Weighted clusters for a Kitaev–Γ-type model on a three-coordinated hexagonal net, K = (1, 1), Γ = 0.5

Spins 1/2 with Pauli matrices σ = (X, Y, Z) sit on an infinite three-coordinated hexagonal net. Its 3D cell has six sites (A1 to A6), and A6(1,0,0) is A6 shifted by (1,0,0) cells. Each cell's nine bonds form two symmetry classes:
class 1, K₁ = 1: x-bond A1–A2; y-bond A3–A5; z-bond A4–A6 (making dimers)
class 2, K₂ = 1: x-bonds A3–A4, A5–A6(1,0,0); y-bonds A1–A6(0,−1,1), A2–A4(1,0,1); z-bonds A1–A3, A2–A5(0,−1,0) (making chains)
H = Σ K σᵞᵢσᵞⱼ + Γ Σ (σᵅᵢσᵝⱼ + σᵝᵢσᵅⱼ) counts each bond once, with Γ = 0.5. Here γ is the bond's own axis, and α and β are the other two. Bound the ground-state energy per site, e.

Bounds are rounded outwards (lower ones down, upper ones up). Gaps and percentages come from the printed numbers.

Let k₁, k₂ be the means of ⟨σᵞσᵞ⟩ over each class and g₁, g₂ those of ⟨σᵅσᵝ + σᵝσᵅ⟩ over each class. Then e = 0.5 k₁ + k₂ + 0.25 g₁ + 0.5 g₂. A symmetry that permutes the bonds' axes permutes X, Y and Z with them, by a rotation that includes time reversal if the permutation is odd. One bond is diagonal in Bell states, with levels −1, −1, 0, 2. Term by term, e ≥ −(3/2) × 1 = −1.5000.

Any state bounds e from above. These repeat a unit along the given cell vectors, perhaps with commuting or disjoint gates on top, so that interval arithmetic can evaluate them on the infinite lattice.
optimized unit | repeated by | e ≤
six unentangled spins | (1,0,0) (0,1,0) (0,0,1) | −1 + 10⁻⁶
six spins with 9 commuting gates exp(−iθSᶻSᶻ), one a bond, in local axes | (1,0,0) (0,1,0) (0,0,1) | −1.0409
one 14-site and one 10-site cluster | (1,2,0) (1,0,1) (1,0,−1) | −1.0332
one 16-site and one 8-site cluster joined by three 4-site and four 3-site gates | (2,0,0) (0,2,0) (0,0,1) | −1.0424

For Anderson's cluster bound, spread one cell's total couplings, 3 for k₁, 6 for k₂, 1.5 for g₁ and 3 for g₂, over the matching terms in a cluster, to make an operator W. Averaged over its symmetry copies, ⟨W⟩ = 6e in the ground state, so e ≥ λ/6 for its lowest eigenvalue λ. The weights can be tuned, and other terms added with weights that cancel over equivalent places, since neither changes that average. These are four of 26 clusters tried with tuned weights, each the best trade-off of bound and simplicity in its size range, except II, picked as a weaker contrast:
I, a class-2 bond with its four neighbours: A3, A4, A5, A6, A1, A2(−1,0,−1)
II, a class-1 bond with its four neighbours: A1, A2, A3, A5(0,−1,0), A4(1,0,1), A6(0,−1,1)
III, A1 with its three neighbours and four further sites: A1, A2, A3, A6(0,−1,1), A5, A4(0,−1,1), A4, A5(−1,−1,1)
IV, A1 with its three neighbours and six further sites: A1, A2, A3, A6(0,−1,1), A5, A4(0,−1,1), A5(0,−1,0), A4(1,0,1), A4, A5(−1,−1,1)

The table has certified lower bounds on e, with the number of free weights in brackets. The gap is from a row's best bound to the best trial state's energy, relative to that energy's magnitude, 1.0424.
cluster | sites | bonds by class | equal weights | tuned weights | added pair terms | added four-site terms | gap | seconds
I | 6 | 2+3 | −1.1403 | −1.0850 (2) | −1.0741 (27) | not run | 3.0% | 0.1
II | 6 | 1+4 | −1.0902 | none free | −1.0902 (3) | none free | 4.6% | <0.1
III | 8 | 3+4 | −1.0958 | −1.0762 (4) | −1.0669 (66) | not run | 2.4% | 13
IV | 10 | 3+6 | −1.0919 | −1.0636 (6) | not run | not run | 2.0% | 6
On IV, tuned weights close 57% of the gap from −1.0919.

Number the sites of IV from 1 to 10. Each row's terms share its weight evenly.
for | terms | equal weight | mean in a ground state of that W | tuned weight
k₁ | 1–2 | 1 | −0.281 | 1.53
k₁ | 3–5, 4–6 | 2 | −0.577 | 1.47
k₂ | 1–3, 1–4 | 2 | −0.333 | 3.06
k₂ | 2–7, 2–8 | 2 | −0.621 | 1.47
k₂ | 3–9, 4–10 | 2 | −0.631 | 1.47
g₁ | 1–2 | 0.5 | −0.637 | 0.64
g₁ | 3–5, 4–6 | 1 | −0.377 | 0.86
g₂ | 1–3, 1–4 | 1 | −0.586 | 1.28
g₂ | 2–7, 2–8 | 1 | −0.337 | 0.86
g₂ | 3–9, 4–10 | 1 | −0.326 | 0.86
Equal weights let k₂ be −0.631 on 3–9 but −0.333 on the equivalent 1–3. Tuning gives these two terms the weights 0.74 and 1.5, and both means become −0.473 in a mixture of the tuned W's lowest states. With these rounded weights, interval Cholesky factorization proves W ≥ −6.3811, so e ≥ −1.0636.

So −1.0636 ≤ e ≤ −1.0424, which is 0.0424 to 0.0636 below the unentangled state's −1. Diagonalizing 12 sites with periods (1,1,−1) (1,0,0) (0,1,1) gives an uncertified −1.0432.
uncertified mean | optimum of cluster IV | best trial state | difference × coefficient in e
k₁ | −0.4706 | −0.9417 | −0.2356
k₂ | −0.4705 | −0.1686 | 0.3019
g₁ | −0.4768 | −0.0091 | 0.1169
g₂ | −0.4770 | −0.8014 | −0.1622
The last column adds up to 0.0210, which differs from cluster IV's gap of 0.0212 owing to rounding.

Retuning cluster III, without added terms, at other values of Γ gives these bounds, beside its uncertified means:
Γ | e ≥ | k₁ | k₂ | g₁ | g₂
−0.1 | −0.8763 | −0.68 | −0.51 | 0.07 | 0.27
0.1 | −0.8763 | −0.68 | −0.51 | −0.07 | −0.27
0.3 | −0.9559 | −0.72 | −0.45 | −0.13 | −0.44
0.7 | −1.2264 | −0.55 | −0.38 | −0.42 | −0.61
0.9 | −1.4028 | −0.49 | −0.31 | −0.51 | −0.69
1.3 | −1.8227 | −0.03 | −0.32 | −0.95 | −0.68
Used as a trial state at another Γ, the original ground state has energy e + (0.5 g₁ + g₂)(Γ − 0.5), which can't be below that row's bound. Since e ≤ −1.0424, Γ = 0.9 gives 0.5 g₁ + g₂ ≥ (−1.4028 + 1.0424)/0.4 ≥ −0.901 and Γ = 0.3 gives 0.5 g₁ + g₂ ≤ (−0.9559 + 1.0424)/(−0.2) ≤ −0.432.